Is Seidl's plan optimal for two electrons with a softened Coulomb repulsion?

On a continuous line, the unit cells from x = 0 to 9 have constant densities ρ = A 0.15, B 0.25, C 0.45, D 0.55, E 0.25, F 0.15, G 0.1, H 0.05, J 0.05. Pairs at distance d repel with w = 1/√(d² + 12.25). V is the least mean repulsion of any plan, a joint distribution of the 2 positions with density ρ.

Bounds on V are rounded outwards (lower ones down, upper ones up), and percentages come from the printed numbers. Numbers after “at least” are rounded down, and those after “within” up, as is the constant κ.

With ∫xρ = 6.9 and ∫x²ρ ≈ 30.567, the mean d² of a pair is at most 2(30.567 − 47.61/2) ≈ 13.52, which would need a fixed centre of mass. As w is falling and convex in d², V ≥ 0.196.

The running totals of ρ are 0.15, 0.4, 0.85, 1.4, 1.65, 1.8, 1.9, 1.95, 2. Seidl's plan puts particles where they reach t and t + 1, for t uniform in (0, 1), moving linearly through
t | positions | repulsion, at the unrounded positions
0 | 0, 3.27 | 0.209
0.15 | 1, 3.55 | 0.231
0.4 | 2, 4 | 0.248
0.65 | 2.56, 5 | 0.234
0.8 | 2.89, 6 | 0.214
0.85 | 3, 6.5 | 0.202
0.9 | 3.09, 7 | 0.191
0.95 | 3.18, 8 | 0.168
1 | 3.27, 9 | 0.149
Integrating over t gives V ≤ 0.2237936. The plan would be optimal if w were convex in d, but w is concave below d ≈ 2.47. The tangent at d = 4.46 stays under w down to 0, and using it on that stretch makes w convex and gives V ≥ 0.2168790. The two differ because neighbours come within 2.00.

A plan on cell centres becomes a continuous one, with the same distances, when all particles slide together across their cells. This one gives V ≤ 0.2239:
probability | cells | d | repulsion, rounded
0.15 | AD | 3 | 0.2169
0.25 | BE | 3 | 0.2169
0.1 | CD | 1 | 0.2747
0.15 | CF | 3 | 0.2169
0.1 | CG | 4 | 0.1881
0.05 | CH | 5 | 0.1638
0.05 | CJ | 6 | 0.1440
0.15 | DD | 0 | 0.2857

For a lower bound, take any plan and round each coordinate up or down at random, independently and without bias, to a mesh of spacing h. That adds a variance of h²/6 on average, so if w″ ≤ κ the repulsion rises by at most κh²/6 for each pair. Here w″ peaks at d² = 18.375, and κ = 0.00473 suffices. Whatever the plan, each cell's weight goes equally to its ends, giving node occupations m. So for any potential u on the nodes, the rounded plan costs at least the mesh bound, Σmu + min(repulsion − Σu), minimized over all their configurations. For h = 1, with an optimal u rounded:
x = 0, 1, 2, 3, 4, 5, 6, 7, 8, 9: m = 0.075, 0.2, 0.35, 0.5, 0.4, 0.2, 0.125, 0.075, 0.05, 0.025; u = 0.0552, 0.084, 0.1151, 0.1418, 0.1308, 0.0996, 0.0708, 0.0442, 0.0199, 0
Rounded down, Σmu is 0.21752 and the minimum is 0.00211, with particles at 3 and 3.

Finer meshes, with upper bounds from sliding plans across cells of side h (the best of which stands for V in gap/V), give
h | nodes | mesh bound | κh²/6, rounded up | V ≥ | V ≤ | gap/V | time
1 | 10 | 0.2196 | 0.0008 | 0.2188 | 0.2239 | 2.3% | <0.01 s
1/2 | 19 | 0.22072 | 0.00020 | 0.22052 | 0.22175 | 0.56% | <0.01 s
1/4 | 37 | 0.221112 | 0.000050 | 0.221062 | 0.221341 | 0.13% | 0.01 s
1/8 | 73 | 0.221188 | 0.000013 | 0.221175 | 0.221247 | 0.033% | 0.02 s
1/16 | 145 | 0.2212053 | 0.0000031 | 0.2212022 | 0.2212195 | 0.0078% | 0.05 s
1/32 | 289 | 0.2212090 | 0.0000008 | 0.2212082 | 0.2212129 | 0.0021% | 0.1 s

In the finest mesh plan, particles can coincide, and the centre of mass has variance 0.83, against 1.2 in Seidl's. A particle's mean distance to its nearest neighbour, by its cell, is (uncertified)
cell | A | B | C | D | E | F | G | H | J
Seidl's plan | 2.91 | 2.27 | 2.53 | 3.04 | 2.22 | 2.78 | 3.51 | 4.36 | 5.27
mesh plan | 3.38 | 3.03 | 3.34 | 1.19 | 3.03 | 3.35 | 4.07 | 4.89 | 5.72

The best of these bounds are 0.2212082 ≤ V ≤ 0.2212129, so Seidl's plan is too high by at least 1.1%. Changing the range in w = 1/√(d² + s), and taking the better of the mesh h = 1/16 and the bounds from Seidl's plan:
s | V ≥ | V ≤ | Seidl's plan | which is
1 | 0.3518 | 0.3519 | 0.3519 | optimal, as the tangent at d = 1.28 leaves w unchanged at all its distances
4 | 0.296909 | 0.296937 | 0.296937 | within 0.0095%, but not proved optimal
30.25 | 0.1586 | 0.1587 | 0.1617 | too high by at least 1.8%
110.25 | 0.09063 | 0.09065 | 0.09182 | too high by at least 1.2%